Density-matrix conditions for an eight-site piece of the triangular lattice in the Hubbard model

The sites, with one orbital each, lie on a triangular grid:

 1   2   3   4
   5   6
     7   8

The 12 nearest-neighbour bonds are 1–2–3–4, 5–6–7–8, 1–5, 2–5, 2–6, 3–6, 5–7 and 6–8. The Hamiltonian is H = −t Σ hᵢⱼ + U Σ nᵢ↑nᵢ↓, where hᵢⱼ = Σσ (c†ᵢσ cⱼσ + h.c.) hops along a bond. Here t = 1 and U = 3, so energies are in units of t.

We bound E₀, the lowest energy of this finite lattice model with six electrons and any spin, by minimizing ⟨H⟩ under conditions that every two-electron density matrix obeys. The dual solutions are verified in interval arithmetic.

Bounds are rounded outwards (lower ones down, upper ones up). Gaps, gains and their percentages come from the printed numbers, and those marked ≤ are rounded up.

The one-electron levels are −3.469, −1.330, −1.066, 0.225, 0.576, 1.455, 1.645 and 1.963, so six free electrons close a shell below a gap of 1.291. The best determinant found, which breaks spin symmetry with |n↑ − n↓| up to 0.62, gives E₀ ≤ −8.3642 and a Lanczos vector of spin 0 over 3136 determinants gives E₀ ≤ −9.1719, a correlation energy of 0.8077.

Averaged over spin rotations, the one- and two-electron density matrices have 1108 distinct entries, which fix ⟨H⟩ and are tied by ⟨Σnᵢ⟩ = 6 and ⟨c†c(Σnᵢ − 6)⟩ = 0. Condition D asks for ⟨A†A⟩ ≥ 0 for every combination A of products cc, which gives blocks of 36 singlet and 28 triplet pairs. Alone, it lets all 15 electron pairs take the ground state of two electrons with the one-body terms divided by 5. That energy is at least −1.2049 for a singlet and −0.9598 for a triplet, so E₀ ≥ 15×(−1.2049) = −18.0735. This puts 5.52 electrons in one orbital.

Q does the same for c†c†, and G for c†c less a constant, with 64 charge and 64 spin operators. T1 and T2 ask for ⟨A†A + AA†⟩ ≥ 0 with A made of ccc or of c†cc, in which three-electron terms cancel. Here their terms lie on at most two sites or on one of the 20 connected triples.

conditions | largest block | seconds | E₀ ≥ | gap/correlation energy
DQ | 36 | 0.7 | −10.185 | 125%
DG | 64 | 1.0 | −9.353 | 22%
DQG | 64 | 1.4 | −9.3182 | 18%
DQG + T1 | 96 | 2.8 | −9.2814 | 14%
DQG + T2 terms within a bond | 80 | 2.1 | −9.3182 | 18%
DQG + T2 terms on any two sites | 176 | 2.8 | −9.2861 | 14%
DQG + T1 + T2 | 296 | 11 | −9.2241 | 6.5%

The optima found violate the missing conditions by these lowest eigenvalues, for A with a unit vector of coefficients over distinct products of spin orbitals.

optimum | Q (singlet, triplet) | G (charge, spin) | T1 (spin ½, 3/2) | T2 (spin ½, 3/2)
D | −1.9, −1.9 | −1.5, −11 | −1.9, −1.8 | −9.8, −10
DQ | imposed | −0.14, −0.21 | −0.060, −0.026 | −0.22, −0.20
DG | −0.042, ≥ 0 | imposed | −0.024, −0.0033 | −0.033, −0.0087
DQG | imposed | imposed | −0.011, −0.0019 | −0.019, −0.0096
DQG + T1 | imposed | imposed | imposed | −0.0095, −0.0059

A most violated T2 operator at the DQG optimum has 1%, 69% and 30% of its weight on one, two and three sites. Of the 0.0941 that T1 and T2 gain together, T1 alone brings 39% and T2 within bonds 0%. Taking one block out of DQG lowers its unrounded bound by 0.219 for G's spin block, 0.194 for D's singlets, 0.035 for Q's singlets, 0.024 for G's charge block and 0.015 for D's triplets, and by under 0.001 for Q's triplets. Some of the uncertified optimal moments compare with the trial state's as follows.

moment | DQ | DQG | all five | trial state
⟨n₁⟩ | 0.752 | 0.759 | 0.752 | 0.751
⟨n₂⟩ | 0.734 | 0.722 | 0.712 | 0.709
⟨n₃⟩ | 0.863 | 0.868 | 0.887 | 0.893
⟨n₄⟩ | 0.765 | 0.802 | 0.817 | 0.825
⟨n₅⟩ | 0.712 | 0.699 | 0.696 | 0.692
⟨n₁↑n₁↓⟩ | 0.028 | 0.059 | 0.064 | 0.068
⟨n₂↑n₂↓⟩ | 0.025 | 0.067 | 0.074 | 0.079
⟨n₃↑n₃↓⟩ | 0.060 | 0.101 | 0.111 | 0.117
⟨n₄↑n₄↓⟩ | 0.027 | 0.045 | 0.053 | 0.056
⟨n₅↑n₅↓⟩ | 0.022 | 0.059 | 0.067 | 0.072
⟨h₁₂⟩ | 1.071 | 1.054 | 1.069 | 1.085
⟨h₁₅⟩ | 1.121 | 1.086 | 1.102 | 1.115
⟨h₂₃⟩ | 0.759 | 0.780 | 0.765 | 0.750
⟨h₂₅⟩ | 0.956 | 0.955 | 0.974 | 0.991
⟨h₂₆⟩ | 0.511 | 0.552 | 0.545 | 0.532
⟨S₁·S₂⟩ | −0.277 | −0.168 | −0.166 | −0.166
⟨S₁·S₅⟩ | −0.303 | −0.180 | −0.179 | −0.180
⟨S₂·S₃⟩ | −0.146 | −0.091 | −0.083 | −0.077
⟨S₂·S₅⟩ | −0.216 | −0.121 | −0.122 | −0.121
natural occupation 2 | 1.922 | 1.876 | 1.877 | 1.893
natural occupation 3 | 1.827 | 1.799 | 1.830 | 1.845
natural occupation 4 | 0.078 | 0.148 | 0.143 | 0.137
natural occupation 5 | 0.071 | 0.094 | 0.089 | 0.078

As the electron number N varies, the first three rungs give these lower bounds.

N | best determinant | trial spin | E₀ ≤ | DQ | DG | DQG | last gap/correlation energy
2 | −6.42518 | 0 | −6.54390 | −6.54391 | −6.54391 | −6.54391 | ≤0.01%
3 | −7.476 | 1/2 | −7.650 | −7.823 | −7.681 | −7.676 | 15%
4 | −8.284 | 1 | −8.493 | −8.852 | −8.579 | −8.567 | 35%
5 | −8.512 | 1/2 | −9.014 | −9.666 | −9.183 | −9.137 | 25%
6 | −8.3642 | 0 | −9.1719 | −10.185 | −9.353 | −9.3182 | 18%
7 | −7.302 | 1/2 | −8.055 | −9.426 | −8.447 | −8.409 | 47%
8 | −5.612 | 1 | −6.314 | −7.888 | −6.927 | −6.821 | 72%